Free energy of the Ising antiferromagnet on the prismatic pentagonal lattice

The infinite prismatic pentagonal lattice has sites A, B and C in each cell (x,y). The bonds are A–B, A–B(−1,0), A–C(0,−1), B–C, C–C(1,0) and their translates, where a bare letter means cell 0. Each site has a spin + or −, and δᵢⱼ is 1 for equal spins and 0 otherwise. The Boltzmann weight has a factor (1/4)^δᵢⱼ for each bond. Up to a shift of the energy's zero, that is H = −ΣJσᵢσⱼ with βJ = −0.693. Z sums these weights on a box of N sites with free boundaries. Bound p = lim (ln Z)/N, which is −βf per site.

Bounds are rounded outwards (lower ones down, upper ones up). Gaps and percentages come from the printed numbers.

Label sublattices by x mod 2, and give the states +, − independent probabilities (1/5, 4/5) on A₀ and B₀; (4/5, 1/5) on A₁ and B₁; (59/60, 1/60) on C₀; (1/60, 59/60) on C₁. By Gibbs–Bogoliubov, p is at least any state's entropy plus its mean log weight, here 0.3619 + 0.4843 ln(1/4), so p ≥ −0.3095.

Order the sites by y, then x, then letter, and write the weight as a product of one factor W per site, which depends on that site and on a few earlier ones, its shield. Summing over the last site turns its W into a number R(shield), and so on backwards, so each site multiplies Z by between min R and max R. Moving a positive factor from some sites in one W to their translates in another leaves p unchanged, and can make R more even. Each site is numbered 0, and its shield 1, 2, … is the first k of its list, but always includes those before the semicolon, with which it interacts.
A: B(−1,0), C(0,−1); C(−1,0), C(1,−1), C(2,−1), C(3,−1), C(4,−1), C(−2,0), C(5,−1), C(−3,0), C(6,−1)
B: A; C(−1,0), C(1,−1), C(2,−1), C(3,−1), C(4,−1), C(−2,0), C(5,−1), C(−3,0), C(6,−1), C(−4,0)
C: B, C(−1,0); C(2,−1), C(1,−1), C(3,−1), C(4,−1), C(−2,0), C(5,−1), C(−3,0), C(6,−1), C(−4,0)
Shield states are listed up to reversing all spins.

With nothing moved, only the sites that interact with site 0 matter.
A: W = (1/4)^(δ₀₁ + δ₀₂), so R(++) = 1/16 + 1 = 17/16, R(+−) = 2×1/4 = 1/2.
B: W = (1/4)^δ₀₁, and R = 1/4 + 1 = 5/4 always.
C: W = (1/4)^(δ₀₁ + δ₀₂), so R(++) = 1/16 + 1 = 17/16, R(+−) = 2×1/4 = 1/2.
Hence 1/2 × 5/4 × 1/2 ≤ e^(3p) ≤ 17/16 × 5/4 × 17/16, and −0.388 ≤ p ≤ 0.115.

At k = 2, move factors from 1,2 of C to 0,2 of B.
A: W = (1/4)^(δ₀₁ + δ₀₂), so R(++) = 1/16 + 1 = 17/16, R(+−) = 2×1/4 = 1/2.
B: W = (1/4)^δ₀₁ · 2^δ₀₂, so R(++) = 1/2 + 1 = 3/2, R(+−) = 1/4 + 2 = 9/4.
C: W = (1/4)^(δ₀₁ + δ₀₂) · (1/2)^δ₁₂, so R(++) = 1/32 + 1/2 = 17/32, R(+−) = 2×1/4 = 1/2.
Hence 1/2 × 3/2 × 1/2 ≤ e^(3p) ≤ 17/16 × 9/4 × 17/32, and −0.327 ≤ p ≤ 0.080.

At k = 3, move factors from 1,2 of A to 0,3 of B; 1,2 of B to 0,3 of A and 1,2 of C to 0,2 of B.
A: W = (1/4)^(δ₀₁ + δ₀₂) · (7/13)^δ₁₂ · (7/9)^δ₀₃, so R(+++) = 0.02618 + 0.53846 ≈ 0.5646, R(++−) = 0.0337 + 0.4188 = 0.4525, R(+−+) = R(+−−) = 0.1944 + 0.2500 = 0.4444.
B: W = (1/4)^δ₀₁ · (13/7)^δ₀₃ · (9/7)^δ₁₂ · (13/6)^δ₀₂, so R(+++) = 507/392 + 9/7 = 1011/392, R(++−) = 39/56 + 117/49 = 1209/392, R(+−+) = 13/28 + 13/6 = 221/84, R(+−−) = 1/4 + 169/42 = 359/84.
C: W = (1/4)^(δ₀₁ + δ₀₂) · (6/13)^δ₁₂, so R(+++) = R(++−) = 3/104 + 6/13 = 51/104, R(+−+) = R(+−−) = 2×1/4 = 1/2.
Hence, rounding outwards, 0.4444 × 1011/392 × 51/104 ≤ e^(3p) ≤ 0.5647 × 359/84 × 1/2, and −0.193 ≤ p ≤ 0.063.

At k = 4, move factors from 1,2 of A to 0,3 of B; 2,3 of A to 4,0 of C; 1,2 of B to 0,3 of A; 1,3 of B to 0,4 of A; 2,3 of B to 0,3 of C; 1,2 of C to 0,2 of B and 2,4 of C to 0,3 of C.
A: W = (1/4)^(δ₀₁ + δ₀₂) · (10/21)^δ₁₂ · (11/15)^δ₂₃ · (2/3)^δ₀₃ · (17/25)^δ₀₄, so R(++++) = 0.3591, R(+++−) = 0.2520, R(++−+) = 0.3377, R(++−−) = 0.02976 + 0.21587 ≈ 0.2456, R(+−++) = 0.1133 + 0.2500 = 0.3633, R(+−+−) = 0.3367, R(+−−+) = 0.2469, R(+−−−) = 0.2664.
B: W = (1/4)^δ₀₁ · (21/10)^δ₀₃ · (3/2)^δ₁₂ · (25/17)^δ₁₃ · (16/19)^δ₂₃ · (17/8)^δ₀₂, so R(++++) = R(+++−) = 2.072 + 1.858 = 3.930, R(++−+) = R(++−−) = 0.797 + 3.150 = 3.947, R(+−++) = R(+−+−) = 0.772 + 3.125 = 3.897, R(+−−+) = R(+−−−) = 0.2105 + 3.7579 ≈ 3.968.
C: W = (1/4)^(δ₀₁ + δ₀₂) · (15/11)^δ₀₄ · (19/16)^δ₀₃ · (8/17)^δ₁₂ · (13/15)^(δ₀₃ − δ₂₄), so R(++++) = 0.0476 + 0.5430 = 0.5906, R(+++−) = 0.6720, R(++−+) = 0.6051, R(++−−) = 0.6898, R(+−++) = 0.6009, R(+−+−) = 0.6902, R(+−−+) = 0.5982, R(+−−−) = 0.2885 + 0.4048 = 0.6933.
Hence, rounding outwards, 0.2456 × 3.897 × 0.5906 ≤ e^(3p) ≤ 0.3634 × 3.969 × 0.6933, and −0.191 ≤ p ≤ −9×10⁻⁶.

Next, arbitrary moved factors are optimized for each side separately, the lower one by a local search. The upper bound is then the Markov entropy decomposition, which replaces the entropy per site by that of a site given its shield. Gaps are relative to Δ = p + 0.4621, the gain over uniformly random states, which is 0.331 at the midpoint of the best bounds.
k | shield states | p ≥ | p ≤ | gap/Δ | time
1 | 5 | −0.388 | 0.115 | 152% | 0.08 s
2 | 6 | −0.321 | 0.078 | 121% | 0.08 s
3 | 12 | −0.185 | −0.056 | 39% | 0.1 s
4 | 24 | −0.139 | −0.124 | 4.5% | 0.1 s
5 | 48 | −0.1348 | −0.1274 | 2.2% | 0.1 s
7 | 192 | −0.1332 | −0.1299 | 1.0% | 0.2 s
9 | 768 | −0.13203 | −0.13102 | 0.31% | 0.9 s
11 | 3,072 | −0.13175 | −0.13127 | 0.15% | 20 s

Adding C(1,−1) for A, C(2,−1) for B and C(1,−1) for C at k = 4 divides the gap by 8.6, while adding C(−1,0) for B at k = 2 removes 21% of it. The table's lower bounds first beat the product state's at k = 3. The Bethe approximation, −0.0902, lies 12% of Δ above the best upper bound. At k = 7, the upper bound is 0.115 with nothing moved, no better with one-site factors, −0.1284 with pairs, no better with triples and −0.1299 with four-site factors, as with all factors.

The local distribution that attains the k = 11 upper bound has, uncertified, ⟨δᵢⱼ⟩ = 0.262, against 0.291 in the product state. With the weight (1/4)^(δᵢⱼ) changed to w^(δᵢⱼ), the bounds on p are these.
w | product state ≥ | k = 7 ≥ | k = 7 ≤
1/10 | −0.659 | −0.504 | −0.491
1/6 | −0.472 | −0.3042 | −0.2972
1/5 | −0.402 | −0.2291 | −0.2238
1/4 | −0.310 | −0.1332 | −0.1299
1/3 | −0.161 | −0.0009 | 0.0005
2/5 | −0.052 | 0.08989 | 0.09047
3/5 | 0.267 | 0.320600 | 0.320622